Sobolev-type inequalities for a linear-plus-quadratic potential in three dimensions

(a) A particle in three dimensions has H = −∇² + V with V = 9r² + 9r (ħ²/2m = 1). E₀ is its lowest energy. Bound E₀ from below by integrals over the classically allowed region.
(b) E₀ is its lowest energy with angular momentum ℓ = 1. The rest is as in (a).
(c) E₀ is its lowest energy with angular momentum ℓ = 2. The rest is as in (a).

Bounds are rounded outwards (lower ones down, upper ones up), and integrals are rounded up. Gaps and percentages come from the rounded numbers as printed.

(a) The ground state has no node, so work among radial states. Here ∇²ψ = ψ″ + 2ψ′/r, with weight r².

On the line, a well −v binds with energy at most κ², where κ^(2p − 1) = Cₚ∫vᵖ, C₁ = 1/2, C₂ = 3/16 and C₃ = 5/36 (Keller's sharp form of Sobolev's inequality). In the variable ln r, H ≥ μ says that the well r²(μ − V) binds with κ ≤ 1/2. V increases, so for μ = V(R) it is enough that Cₚ∫r^(2p − 1)(μ − V)ᵖ dr over (0, R) is at most (1/2)^(2p − 1).

With r = Rs, μ − V = a(1 − s²) + b(1 − s), where a = 9R² and b = 9R. Let Iₚ = ∫r^(2p − 1)(μ − V)ᵖ over (0, R).

I₁ = R²(a/4 + b/6) = 9R⁴/4 + 3R³/2. At R = 0.68, with each term rounded up, that is at most 0.4811 + 0.4717 = 0.9528, within the allowed 1, so E₀ ≥ 9·0.68² + 9·0.68 = 6426/625 > 10.281.

I₂ = R⁴(a²/24 + 11ab/210 + b²/60) = 27R⁸/8 + 297R⁷/70 + 27R⁶/20. At R = 0.69, with each term rounded up, that is at most 0.1735 + 0.316 + 0.1457 = 0.6352, within the allowed 2/3, so E₀ ≥ 9·0.69² + 9·0.69 > 10.494.

I₃ = R⁶(a³/120 + 71a²b/4620 + ab²/105 + b³/504) = 243R¹²/40 + 17253R¹¹/1540 + 243R¹⁰/35 + 81R⁹/56. At R = 0.64, with each term rounded up, that is at most 0.0287 + 0.0827 + 0.0801 + 0.0261 = 0.2176, within the allowed 9/40, so E₀ ≥ 9·0.64² + 9·0.64 = 5904/625 > 9.446.

Upper bound. The mean energy of any trial state is at least E₀. The state ψ = e^(−a²r²/2) has ⟨rⁿ⁺²⟩/⟨rⁿ⟩ = (n + 3)/(2a²) and ⟨r⟩ = 2/(√π·a), and kinetic energy 3a²/2. So ⟨H⟩ = 3a²/2 + 27/(2a²) + 18/(√π·a), which has a minimum near a = 1.99, and a = 2 gives E₀ ≤ 6 + 27/8 + 9/√π = 75/8 + 9/√π < 14.453.

So 10.494 ≤ E₀ ≤ 14.453, a gap of 27% of the zero-point energy. Numerically (uncertified) E₀ ≈ 14.4437. On the same scale the lower bounds 10.281, 10.494 and 9.446 miss it by 29%, 27% and 35%, and the upper by 0.064%.

(b) Writing ψ = rYf(r), with Y a spherical harmonic, makes f a radial function in 5 dimensions, with ∇²f = f″ + 4f′/r and weight r⁴.

In the variable ln r, H ≥ μ says that the well r²(μ − V) binds with κ ≤ 3/2. V increases, so for μ = V(R) it is enough that Cₚ∫r^(2p − 1)(μ − V)ᵖ dr over (0, R) is at most (3/2)^(2p − 1).

With r = Rs, μ − V = a(1 − s²) + b(1 − s), where a = 9R² and b = 9R.

I₁ = R²(a/4 + b/6) = 9R⁴/4 + 3R³/2. At R = 0.93, with each term rounded up, that is at most 1.684 + 1.207 = 2.891, within the allowed 3, so E₀ ≥ 9·0.93² + 9·0.93 > 16.154.

I₂ = R⁴(a²/24 + 11ab/210 + b²/60) = 27R⁸/8 + 297R⁷/70 + 27R⁶/20. At R = 1.1, with each term rounded up, that is at most 7.24 + 8.27 + 2.4 = 17.91, within the allowed 18, so E₀ ≥ 9·1.1² + 9·1.1 = 2079/100 = 20.79.

I₃ = R⁶(a³/120 + 71a²b/4620 + ab²/105 + b³/504) = 243R¹²/40 + 17253R¹¹/1540 + 243R¹⁰/35 + 81R⁹/56. At R = 1.07, with each term rounded up, that is at most 13.69 + 23.59 + 13.66 + 2.66 = 53.6, within the allowed 2187/40, so E₀ ≥ 9·1.07² + 9·1.07 > 19.934.

Upper bound. The state f = e^(−a²r²/2) has ⟨rⁿ⁺²⟩/⟨rⁿ⟩ = (n + 5)/(2a²) and ⟨r⟩ = 8/(3√π·a), and kinetic energy 5a²/2. So ⟨H⟩ = 5a²/2 + 45/(2a²) + 24/(√π·a), which has a minimum near a = 1.94, and a = 23/12 gives E₀ ≤ 2645/288 + 3240/529 + 288/(23√π) < 22.374.

So 20.790 ≤ E₀ ≤ 22.374, a gap of 7.1% of the height above the bottom of the well. Numerically (uncertified) E₀ ≈ 22.3600. On the same scale the lower bounds 16.154, 20.790 and 19.934 miss it by 28%, 7.0% and 11%, and the upper by 0.063%.

(c) Writing ψ = r²Yf(r), with Y a spherical harmonic, makes f a radial function in 7 dimensions, with ∇²f = f″ + 6f′/r and weight r⁶.

In the variable ln r, H ≥ μ says that the well r²(μ − V) binds with κ ≤ 5/2. V increases, so for μ = V(R) it is enough that Cₚ∫r^(2p − 1)(μ − V)ᵖ dr over (0, R) is at most (5/2)^(2p − 1).

With r = Rs, μ − V = a(1 − s²) + b(1 − s), where a = 9R² and b = 9R.

I₁ = R²(a/4 + b/6) = 9R⁴/4 + 3R³/2. At R = 1.05, with each term rounded up, that is at most 2.735 + 1.737 = 4.472, within the allowed 5, so E₀ ≥ 9·1.05² + 9·1.05 = 7749/400 > 19.372.

I₂ = R⁴(a²/24 + 11ab/210 + b²/60) = 27R⁸/8 + 297R⁷/70 + 27R⁶/20. At R = 1.35, with each term rounded up, that is at most 37.24 + 34.68 + 8.18 = 80.1, within the allowed 250/3, so E₀ ≥ 9·1.35² + 9·1.35 = 11421/400 > 28.552.

I₃ = R⁶(a³/120 + 71a²b/4620 + ab²/105 + b³/504) = 243R¹²/40 + 17253R¹¹/1540 + 243R¹⁰/35 + 81R⁹/56. At R = 1.35, with each term rounded up, that is at most 222.7 + 304.1 + 139.6 + 21.6 = 688, within the allowed 5625/8, so E₀ ≥ 9·1.35² + 9·1.35 = 11421/400 > 28.552.

Upper bound. The state f = e^(−a²r²/2) has ⟨rⁿ⁺²⟩/⟨rⁿ⟩ = (n + 7)/(2a²) and ⟨r⟩ = 16/(5√π·a), and kinetic energy 7a²/2. So ⟨H⟩ = 7a²/2 + 63/(2a²) + 144/(5√π·a), which has a minimum near a = 1.91, and a = 19/10 gives E₀ ≤ 2527/200 + 3150/361 + 288/(19√π) < 29.913.

So 28.552 ≤ E₀ ≤ 29.913, a gap of 4.6% of the height above the bottom of the well. Numerically (uncertified) E₀ ≈ 29.9042. On the same scale the lower bounds 19.372, 28.552 and 28.552 miss it by 35%, 4.5% and 4.5%, and the upper by 0.029%.